Ising model on the bcc lattice, with J₁, J₂, J₃, J₆ and J₇

The infinite bcc lattice consists of the integer points (x, y, z) with all three coordinates even or all odd, with metric R² = x² + y² + z². Each site has a spin σ = ±1, and H = Σ J σᵢσⱼ, counting each pair once, with couplings labelled by symmetry class.

class | R² | example | pairs per site
1 | 3 | (0,0,0) to (1,1,1) | 4
2 | 4 | (0,0,0) to (2,0,0) | 3
3 | 8 | (0,0,0) to (2,2,0) | 6
6 | 16 | (0,0,0) to (4,0,0) | 3
7 | 19 | (0,0,0) to (3,3,1) | 12

Bound the ground-state energy per site, E₀, for (J₁, J₂, J₃, J₆, J₇) = (−3, 1, −2, 1, −1), (−3, −1, 1, −1, 1), (12, 9, 11, −3, −2), (−6, 3, −2, 1, 1), (3, 1, 1, −1, 1) and (5, 1, 1, −2, −1).

With spatial averages C = ⟨σᵢσⱼ⟩, the energy per site is E = 4J₁C₁ + 3J₂C₂ + 6J₃C₃ + 3J₆C₆ + 12J₇C₇. An inequality that holds in every state of a small cluster can be averaged over all the cluster's symmetry images. That makes it a linear constraint on these moments in any configuration, periodic or not. Below, a, b, c, … are the values on a cluster's sites, in order, and brackets give the classes of their pairs. Each step adds a constraint that the last optimum violates, and minimizes E again. The steps were picked from a wider search, with the final certificate known.

For (−3, 1, −2, 1, −1), E = −12C₁ + 3C₂ − 12C₃ + 3C₆ − 12C₇. Term by term, E ≥ −42 at the moments (C₁, C₂, C₃, C₆, C₇) = (1, −1, 1, −1, 1).
On the triangle a (0,0,0), b (2,0,0), c (1,1,1) [ac, bc in class 1; ab in 2], ⟨(a+b−c)²⟩ = 3 − 4C₁ + 2C₂ ≥ 1, as the sum is odd, so L₁ = 1 − 2C₁ + C₂ ≥ 0. It was −2 at the last optimum; now linear programming gives E ≥ −36 at (1, 1, 1, −1, 1).
On the straight row a (−2,0,0), b (0,0,0), c (2,0,0) [ab, bc in 2; ac in 6], (a−b+c)² ≥ 1 gives L₂ = 1 − 2C₂ + C₆ ≥ 0. It was −2; now E ≥ −33 at (1/2, 0, 1, −1, 1).
On (0,0,0), (1,1,1), (3,3,1) [ab in 1; bc in 3; ac in 7], (a+b−c)² ≥ 1 gives L₃ = 1 + C₁ − C₃ − C₇ ≥ 0. It was −1/2; now E ≥ −30 at (1, 1, 1, 1, 1).
The certificate is E + 30 = 9L₁ + 3L₂ + 6L₃ + 6(1 − C₃) + 6(1 − C₇), in which no term is negative. From above, a search of periodic cells suggests σ = +1 everywhere. Per cell 0 of 4, 0 of 3, 0 of 6, 0 of 3 and 0 of 12 pairs are antiparallel, which matches the optimum, so E₀ = −30.
Relative to the ordering energy (a uniformly random configuration’s energy minus this one’s), 30, the gap went 40%, 20%, 10%, 0, and dropping one constraint reopens it to 40% (L₁), 20% (L₂) or 10% (L₃). For general couplings the multipliers are 3J₂ + 6J₆ on L₁, 3J₆ on L₂, 4J₁ + 6J₂ + 12J₆ on L₃, −4J₁ − 6J₂ − 6J₃ − 12J₆ on (1 − C₃) and −4J₁ − 6J₂ − 12J₆ − 12J₇ on (1 − C₇). Varying J₇ alone, the proof holds for J₇ ≤ −1/2.

For (−3, −1, 1, −1, 1), E = −12C₁ − 3C₂ + 6C₃ − 3C₆ + 12C₇. With L₁ to L₃, E ≥ −36 at (1, 1, −1, 1, −1).
On (0,−2,0), (−2,0,0), (1,1,3) [ab in 3; ac, bc in 7], (a+b+c)² ≥ 1 gives L₄ = 1 + C₃ + 2C₇ ≥ 0. It was −2; now E ≥ −24 at (1, 1, −1, 1, 0).
On (0,0,0), (2,0,0), (0,2,0) [ab, ac in 2; bc in 3], (b+c−a)² ≥ 1 gives L₅ = 1 − 2C₂ + C₃ ≥ 0. It was −2, but (1, 1, 1, 1, −1) still reaches −24.
On the sites of L₃, (a−b+c)² ≥ 1 gives L₆ = 1 − C₁ − C₃ + C₇ ≥ 0. It was −2; now E ≥ −132/7 at (5/7, 3/7, −1/7, 1, −3/7).
On (0,0,0), (2,2,0), (1,1,1) [ac, bc in 1; ab in 3], (a+b−c)² ≥ 1 gives L₇ = 1 − 2C₁ + C₃ ≥ 0. It was −4/7; now E ≥ −33/2 at (1/2, 1/2, 0, 1, −1/2).
On the tetrahedron a (3,1,1), b (4,0,0), c (0,0,0), d (0,0,4) [ab in 1; bc, cd in 6; da in 7], one of a = b, b = c, c = d, d ≠ a must fail. Their failure rates obey (1 − C₁)/2 + 2(1 − C₆)/2 + (1 + C₇)/2 ≥ 1, or L₈ = 2 − C₁ − 2C₆ + C₇ ≥ 0. It was −1; now E ≥ −15 at (1/2, 1/2, 0, 1/2, −1/2).
On a (0,0,0), b (2,0,0), c (0,2,0), d (1,1,1), e (0,0,2) [ad, bd, cd, de in 1; ab, ac, ae in 2; bc, be, ce in 3], ⟨(b+c+e−a−d)²⟩ = 5 − 4C₁ − 6C₂ + 6C₃ ≥ 1, so L₉ = 2 − 2C₁ − 3C₂ + 3C₃ ≥ 0. It was −1/2; now E ≥ −29/2 at (1/2, 1/3, 0, 1/2, −1/2).
On a (−1,−1,−1), b (0,0,0), c (2,2,0), d (1,1,1), e (2,0,2), f (0,2,2), add these lines, whose means follow the arrows:
  −(ab + bd + cd + de + df) → −5C₁
  ce + cf + ef → 3C₃
  ac + ae + af → 3C₇
Over 2⁶ states the least sum is −3, so L₁₀ = 3 − 5C₁ + 3C₃ + 3C₇ ≥ 0. It was −1; now E ≥ −40/3 at (1/3, 5/9, 1/9, 5/9, −5/9).
The certificate is E + 40/3 = (13/6)L₄ + (8/3)L₆ + (3/2)L₈ + L₉ + (7/6)L₁₀. Take σ = −1 only where z ≡ 0, 1, 2 mod 6 (6-site cell). Per cell 8 of 24, 4 of 18, 16 of 36, 4 of 18 and 56 of 72 pairs are antiparallel, which matches the optimum, so E₀ = −40/3.
Relative to the ordering energy, 40/3, the gap went 170%, 80%, 80%, 41%, 24%, 13%, 8.8%, 0, and dropping one constraint reopens it to 13% (L₄), 17% (L₆), 10% (L₈) or 8.8% (L₁₀). Dropping just L₉ costs nothing. The simpler choice of σ = −1 only where x − z ≡ 0, 2 mod 8 (4-site cell) has moments (1/2, 1/3, 0, −1/3, −1/6), so the certificate's nonzero terms are L₄ = 2/3, L₆ = 1/3 and L₈ = 2, and it lies (13/6)·(2/3) + (8/3)·(1/3) + (3/2)·2 = 16/3 above the lower bound.

For (12, 9, 11, −3, −2), E = 48C₁ + 27C₂ + 66C₃ − 9C₆ − 24C₇. With L₁ to L₁₀, E ≥ −174 at (−1, −1, −1, 1, 1).
On the sites of L₁, (a+b+c)² ≥ 1 gives L₁₁ = 1 + 2C₁ + C₂ ≥ 0. It was −2; now E ≥ −126 at (0, −1, −1, 1, 1).
On (2,0,0), (0,2,0), (0,0,2) [all pairs in class 3], (a+b+c)² ≥ 1 gives L₁₂ = 1 + 3C₃ ≥ 0. It was −2; now E ≥ −82 at (0, −1, −1/3, 1, 1).
On the sites of L₄, (a+b−c)² ≥ 1 gives L₁₃ = 1 + C₃ − 2C₇ ≥ 0. It was −4/3; now E ≥ −66 at (0, −1, −1/3, 1, 1/3).
On the sites of L₅, (a+b+c)² ≥ 1 gives L₁₄ = 1 + 2C₂ + C₃ ≥ 0. It was −4/3; now E ≥ −64 at (−1/3, −1/3, −1/3, 1, 1/3).
On the tetrahedron a (1,1,1), b (1,−3,1), c (4,0,0), d (0,0,0) [da in 1; ab, cd in 6; bc in 7], one of a = b, b = c, c = d, d ≠ a must fail. Their failure rates obey 2(1 − C₆)/2 + (1 − C₇)/2 + (1 + C₁)/2 ≥ 1, or L₁₅ = 2 + C₁ − 2C₆ − C₇ ≥ 0. It was −2/3; now E ≥ −61 at (−1/3, −1/3, −1/3, 2/3, 1/3).
On the centred tetrahedron a (0,0,0), b (2,2,0), c (1,1,1), d (2,0,2), e (0,2,2) [ac, bc, cd, ce in 1; ab, ad, ae, bd, be, de in 3], ⟨(a+b+c+d+e)²⟩ = 5 + 8C₁ + 12C₃ ≥ 1, so L₁₆ = 1 + 2C₁ + 3C₃ ≥ 0. It was −2/3; now E ≥ −711/14 at (−2/7, −3/7, −1/7, 9/14, 3/7).
On a (−1,1,−1), b (0,0,0), c (2,0,0), d (0,2,0), e (2,2,0), f (1,1,1), g (−1,1,3), add:
  ab + ad + bf + cf + df + ef → 6C₁
  bc + bd + ce + de → 4C₂
  af + be + cd − fg → 2C₃
  −ag → −C₆
  −(cg + eg) → −2C₇
  ac + ae − (bg + dg) → 0, in a further class 4, with R² = 11
Over 2⁷ states the least sum is −3, so L₁₇ = 3 + 6C₁ + 4C₂ + 2C₃ − C₆ − 2C₇ ≥ 0. It was −31/14; now E ≥ −345/8 at (0, −5/24, −1/3, 5/6, 1/3).
On a (−1,−1,−1), b (0,0,0), c (2,2,0), d (2,0,2), e (0,2,2) [ab in 1; bc, bd, be, cd, ce, de in 3; ac, ad, ae in 7], ⟨(b+c+d+e−a)²⟩ = 5 − 2C₁ + 12C₃ − 6C₇ ≥ 1, so L₁₈ = 2 − C₁ + 6C₃ − 3C₇ ≥ 0. It was −1; now E ≥ −40 at (0, −1/3, −1/3, 1, 0).
The certificate is E + 40 = (13/4)L₁₄ + (31/16)L₁₅ + (77/8)L₁₆ + (41/8)L₁₇ + (63/16)L₁₈. Take σ = −1 only where x − z ≡ 0 mod 4 (2-site cell). Per cell 4 of 8, 4 of 6, 8 of 12, 0 of 6 and 12 of 24 pairs are antiparallel, which matches the optimum, so E₀ = −40.
Relative to the ordering energy, 40, the gap went 335%, 215%, 105%, 65%, 60%, 53%, 27%, 7.8%, 0, and dropping one constraint reopens it to 11% (L₁₆), 27% (L₁₇) or 7.8% (L₁₈). Dropping just L₁₄ or L₁₅ costs nothing. For general couplings the multipliers are (5J₂ + 4J₃ + 20J₇ − 4J₁ − 4J₆)/4 on L₁₄, (4J₃ + 20J₇ − 4J₁ − J₂ − 28J₆)/16 on L₁₅, (4J₁ − 3J₂ + 12J₃ − 4J₆ + 44J₇)/8 on L₁₆, (4J₁ + J₂ − 4J₃ + 4J₆ − 20J₇)/8 on L₁₇ and (4J₃ + 4J₆ − 4J₁ − J₂ − 44J₇)/16 on L₁₈. Varying J₇ alone, the proof holds for −53/20 ≤ J₇ ≤ −25/44.

For (−6, 3, −2, 1, 1), E = −24C₁ + 9C₂ − 12C₃ + 3C₆ + 12C₇. With L₁ to L₁₈, E ≥ −24 at (0, −1, 1, −1, 0).
On (−2,0,0), (2,0,0), (0,2,0) [ac, bc in 3; ab in 6], (a+b−c)² ≥ 1 gives L₁₉ = 1 − 2C₃ + C₆ ≥ 0. It was −2; now E ≥ −108/5 at (1/5, −3/5, 1/5, −3/5, −3/5).
On (0,0,0), (3,3,1), (0,0,2) [ac in 2; ab, bc in 7], (a+b+c)² ≥ 1 gives L₂₀ = 1 + C₂ + 2C₇ ≥ 0. It was −4/5; now E ≥ −144/7 at (3/7, −1/7, 1/7, −5/7, −3/7).
On the tetrahedron a (1,1,1), b (0,0,0), c (4,0,0), d (1,−3,1) [ab in 1; bc, da in 6; cd in 7], one of a = b, b ≠ c, c ≠ d, d ≠ a must fail. Their failure rates obey (1 − C₁)/2 + 2(1 + C₆)/2 + (1 + C₇)/2 ≥ 1, or L₂₁ = 2 − C₁ + 2C₆ + C₇ ≥ 0. It was −2/7; now E ≥ −102/5 at (2/5, −1/5, 1/5, −3/5, −2/5).
On a (1,1,−1), b (0,0,0), c (2,0,0), d (0,2,0), e (1,1,1) [ab, ac, ad, be, ce, de in 1; ae, bc, bd in 2; cd in 3], ⟨(b+c+d−a−e)²⟩ = 5 − 12C₁ + 6C₂ + 2C₃ ≥ 1, so L₂₂ = 2 − 6C₁ + 3C₂ + C₃ ≥ 0. It was −4/5; now E ≥ −92/5 at (1/3, −1/15, 1/5, −3/5, −7/15).
On a (1,−1,−1), b (1,1,−1), c (0,0,0), d (2,0,0), e (0,2,0), f (4,2,0), g (1,−1,1), k (1,1,1), add:
  −(ac + ad + bd + be + cg + dg + dk + ek) − 2(bc + ck) → −12C₁
  2bk + ab + ag + cd + ce + gk → 7C₂
  ak + bg − df → C₃
  ef → C₆
  af + fg → 2C₇
Over 2⁸ states the least sum is −5, so L₂₃ = 5 − 12C₁ + 7C₂ + C₃ + C₆ + 2C₇ ≥ 0. It was −4/5; now E ≥ −18 at (0, −1, 1, 1, 0).
The certificate is E + 18 = (48/5)L₆ + (9/5)L₁₉ + (6/5)L₂₃ + (3/5)(1 + C₂). Take σ = −1 only where x + y + z ≡ 0, 1 mod 4 (4-site cell, B32 order). Per cell 8 of 16, 12 of 12, 0 of 24, 0 of 12 and 24 of 48 pairs are antiparallel, which matches the optimum, so E₀ = −18.
Relative to the ordering energy, 18, the gap went 33%, 20%, 14%, 13%, 2.2%, 0, and dropping one constraint reopens it to 47% (L₆), 19% (L₁₉) or 2.2% (L₂₃). The simpler choice of σ = +1 everywhere has moments (1, 1, 1, 1, 1), so the certificate's nonzero terms are L₂₃ = 4 and 1 + C₂ = 2, and it lies (6/5)·4 + (3/5)·2 = 6 above the lower bound.

For (3, 1, 1, −1, 1), E = 12C₁ + 3C₂ + 6C₃ − 3C₆ + 12C₇. With L₁ to L₂₃, E ≥ −18 at (−1, 1, 1, 1, −1).
The certificate is E + 18 = 6L₄ + 3L₁₁ + 6(1 + C₁) + 3(1 − C₆). Take σ = −1 only where x ≡ 0 mod 2 (2-site cell, B2 order). Per cell 8 of 8, 0 of 6, 0 of 12, 0 of 6 and 24 of 24 pairs are antiparallel, which matches the optimum, so E₀ = −18.
Relative to the ordering energy, 18, dropping one constraint reopens the gap to 6.7% (L₄) or 7.4% (L₁₁). For general couplings the multipliers are 6J₇ on L₄, 6J₃ − 6J₇ on L₅, 3J₂ + 12J₃ − 12J₇ on L₁₁, 4J₁ − 6J₂ − 24J₃ + 24J₇ on (1 + C₁) and −3J₆ on (1 − C₆). Varying J₂ alone, the proof holds for 0 ≤ J₂ ≤ 2.

For (5, 1, 1, −2, −1), E = 20C₁ + 3C₂ + 6C₃ − 6C₆ − 12C₇. With L₁ to L₂₃, E ≥ −143/8 at (−1/2, 3/8, 0, 1/2, 1/2).
On the sites of L₁₀, add:
  ab + bd + cd + de + df → 5C₁
  ce + cf + ef → 3C₃
  −(ac + ae + af) → −3C₇
Over 2⁶ states the least sum is −3, so L₂₄ = 3 + 5C₁ + 3C₃ − 3C₇ ≥ 0. It was −1; now E ≥ −495/31 at (−21/31, 11/31, 7/31, 19/31, 3/31).
On the sites of L₇, (a+b+c)² ≥ 1 gives L₂₅ = 1 + 2C₁ + C₃ ≥ 0. It was −4/31; now E ≥ −159/10 at (−3/5, 3/10, 1/5, 3/5, 1/5).
On a (1,−1,−1), b (−1,1,−1), c (3,1,−1), d (1,3,−1), e (0,0,0), f (2,0,0), g (0,2,0), k (2,2,0), l (1,1,1), m (0,0,2), o (2,0,2), p (0,2,2), r (2,2,2), add:
  ae + af + be + bg + cf + ck + dg + dk + el + fl + gl + kl + lm + lo + lp + lr → 16C₁
  em + fo + gp + kr → 4C₂
  −4(ad + bc) → −8C₆
  −(ap + ar + bo + br + cm + cp + dm + do) → −8C₇
  am + ao + bm + bp + co + cr + dp + dr − (ag + ak + bf + bk + ce + cg + de + df) → 0, in class 4
Over 2¹³ states the least sum is −12, so L₂₆ = 3 + 4C₁ + C₂ − 2C₆ − 2C₇ ≥ 0. It was −7/10; now E ≥ −29/2 at (−1/4, 1/14, −1/6, 13/21, 5/12).
On a (0,0,−2), b (3,−1,−1), c (3,1,−1), d (0,−2,0), e (0,0,0), f (2,0,0), g (4,0,0), k (0,2,0), l (3,−1,1), m (3,1,1), o (0,0,2), add:
  2(bf + bg + cf + cg + fl + fm + gl + gm) → 16C₁
  4fg + 2(bc + bl + cm + lm) − 4ef → 8C₂
  2(bm + cl) + ad + ak + do + ko → 8C₃
  −4eg − 6(ao + dk) → −16C₆
  −3(al + am + bk + bo + cd + co + dm + kl) → −24C₇
  ab + ac + bd + ck + dl + km + lo + mo − 2(be + ce + el + em) → 0, in class 4
Over 2¹¹ states the least sum is −24, so L₂₇ = 3 + 2C₁ + C₂ + C₃ − 2C₆ − 3C₇ ≥ 0. It was −1/12; now E ≥ −159/11 at (−3/11, 5/77, −1/11, 41/77, 5/11).
The certificate is E + 159/11 = (20/11)L₂₄ + (27/11)L₂₆ + (6/11)L₂₇. Take σ = +1 only where z ≡ 0 mod 3 (3-site cell, C11b order). Per cell 8 of 12, 2 of 9, 8 of 18, 2 of 9 and 8 of 36 pairs are antiparallel, and the moments are (−1/3, 5/9, 1/9, 5/9, 5/9), so −159/11 ≤ E₀ ≤ −43/3. The gap, (6/11)·(2/9) = 4/33, comes from L₂₇ = 2/9. The search did not close it.
Relative to the ordering energy, 43/3, the gap went 25%, 11%, 11%, 1.2%, 0.85%, and dropping one constraint widens it to 12% (L₂₄), 11% (L₂₆) or 1.2% (L₂₇). The simpler choice of σ = −1 only where x − z ≡ 0 mod 4 (2-site cell) has moments (0, −1/3, −1/3, 1, 0), so the certificate's nonzero terms are L₂₄ = 2, L₂₆ = 2/3 and L₂₇ = 1/3, and it lies (20/11)·2 + (27/11)·(2/3) + (6/11)·(1/3) = 60/11 above the lower bound.

The searches whose results were kept took 4 s.